Enclosing the natural occupation numbers of catechol

Catechol, C₆H₆O₂, has the SMILES Oc1ccccc1O, whose order numbers its heavy atoms. It is held planar, with these (y, z) in Å: O1 (−1.27, −1.96), C2 (−0.63, −0.74), C3 (−1.28, 0.49), C4 (−0.52, 1.67), C5 (0.87, 1.60), C6 (1.52, 0.36), C7 (0.77, −0.81), O8 (1.40, −2.02), H on O1 (−2.23, −1.83), H on O8 (0.71, −2.71). The other hydrogens lie on the outer bisectors, with C–H = 1.09 Å. Ĥ is the Coulomb Hamiltonian of 10 π electrons (48 more are frozen) in 8 orbitals: π₁² π₂² π₃² π₄² π₅² of Hartree–Fock (RHF) in cc-pVDZ, and the 3 virtual π combinations closest to the STO-3G space. Its rounded integrals define a finite-basis problem, not the continuum one. Energies are in mEh, with totals counted from E(RHF) = −380.451 Eh. The Fock levels are π₁ −613 (41% on O1), π₂ −555 (51% on O8), π₃ −472 (23% on C4), π₄ −333, π₅ −303 (24% on C4), π₆ 236, π₇ 248 and π₈ 466. Percentages are uncertified weights of orbitals on atoms and, below, of vectors in excitations i → a of the RHF determinant (only the largest are listed).

ψ is the lowest of 1176 ¹A′ states (in Cs), and n₁ ≥ … ≥ n₈ are the eigenvalues of its spin-summed one-electron density matrix. Given sharp floors L under its energy and β under the next level, bound them from the energies E and occupations of trial states φ: the normalized Møller–Plesset wavefunctions through a given order. Bounds are rounded outwards. Widths are taken from the printed bounds; other table entries, intermediate steps and diagnostics use unrounded values.

As an exception, sums of occupations come from their rounded bounds. The margin (±) from Weyl's inequality is rounded up.

The second ¹A′ level (45% π₅ → π₆), rounded down, is β = 173. A verified Cholesky factorization of Ĥ − β plus a rank-one term proves that only ψ lies below it (this step needs the whole matrix, and is not timed below). A converged Temple bound gives L ≈ −66.327. By Eckart, the angle between φ and ψ has sin²θ ≤ (E − L)/(β − L). Half of any orbital's occupation is a probability, sin²α, and no measurement separates two states by more than their angle, so α moves by at most θ. By min–max this holds for each n_k.

Order 2 lies 4.3500 above L, so θ ≤ arcsin √(4.3500/239.327) ≈ 0.1353. Its n₆ = 0.0466 has α = 0.1533, so ψ's lies between 2 sin²(0.1533 − θ) and 2 sin²(0.1533 + θ), in [0.0006, 0.1620]. Its n₅ = 1.9546 has α = 1.4195, so ψ's lies between 2 sin²(1.4195 − θ) and 2 sin²(1.4195 + θ), in [1.840, 2]. Weyl's inequality with the trace distance gives only n₆ = 0.0466 ± 0.270, which does not even prove it positive. The last column divides by the uncertified true n₆ = 0.0770.
φ | dimension | ms to find φ | E − L | θ ≤ | true θ (uncertified) | n₅ of φ | of ψ | n₆ of φ | of ψ | width/n₆
RHF | 1 | <0.1 | 66.3 | 0.555 | 0.30 | 2 | [1.445, 2] | 0 | [0, 0.555] | 7.2
order 1 | 136 | 0.9 | 14.4 | 0.248 | 0.15 | 1.9746 | [1.751, 2] | 0.0261 | [0, 0.251] | 3.3
order 2 | 901 | 1 | 4.35 | 0.136 | 0.085 | 1.9546 | [1.840, 2] | 0.0466 | [0.0006, 0.1620] | 2.1
order 3 | 1176 | 2 | 1.34 | 0.0750 | 0.047 | 1.9417 | [1.880, 1.982] | 0.0597 | [0.019, 0.121] | 1.3
order 4 | 1176 | 2 | 0.396 | 0.0407 | 0.025 | 1.9337 | [1.901, 1.960] | 0.0676 | [0.041, 0.101] | 0.78
order 6 | 1176 | 3 | 0.0286 | 0.0110 | 0.0063 | 1.9264 | [1.917, 1.935] | 0.0747 | [0.066, 0.084] | 0.23
order 8 | 1176 | 4 | 0.00143 | 0.00245 | 0.0012 | 1.9244 | [1.9224, 1.9263] | 0.0767 | [0.0747, 0.0786] | 0.051

With order 8's θ ≤ 0.00245:
occupation | φ's natural orbital | in φ | α | in ψ
n₁ | 75% π₁ | 1.9994 | 1.5541 | [1.99926, 1.99960]
n₂ | 91% π₂ | 1.9990 | 1.5484 | [1.99876, 1.99921]
n₃ | 78% π₃ | 1.9672 | 1.4424 | [1.9659, 1.9685]
n₄ | 97% π₄ | 1.9268 | 1.3784 | [1.9250, 1.9287]
n₅ | 93% π₅ | 1.9244 | 1.3751 | [1.9224, 1.9263]
n₆ | 97% π₆ | 0.0767 | 0.1971 | [0.0747, 0.0786]
n₇ | 96% π₇ | 0.0753 | 0.1953 | [0.0734, 0.0772]
n₈ | 100% π₈ | 0.0312 | 0.1251 | [0.0299, 0.0324]

The weak occupations, from n₆ on, add up to [0.178, 0.189], while 10 less the others gives [0.177, 0.189]. Between 0.02 and 1.98, a common rule for choosing active orbitals, lie n₃ to n₈, and provably no others. Lowering L by 0.1 would widen n₆ to [0.061, 0.094], by 1 to [0.034, 0.134] and by 10 to [0, 0.302].

Varying C7–O8 (moving its two sides rigidly), with new orbitals, order 8 gives:
C7–O8 | E − L | β − L | θ ≤ | n₅ of φ | of ψ | n₆ of φ | of ψ
1.20 Å | 0.00139 | 242 | 0.00240 | 1.9285 (π₄) | [1.9266, 1.9303] | 0.0750 (π₆) | [0.0732, 0.0769]
1.36 Å | 0.00143 | 239 | 0.00245 | 1.9244 (π₅) | [1.9224, 1.9263] | 0.0767 (π₆) | [0.0747, 0.0786]
1.50 Å | 0.00147 | 239 | 0.00248 | 1.9224 (π₅) | [1.9204, 1.9243] | 0.0787 (π₆) | [0.0767, 0.0807]
1.60 Å | 0.00150 | 238 | 0.00252 | 1.9217 (π₅) | [1.9197, 1.9237] | 0.0797 (π₆) | [0.0777, 0.0817]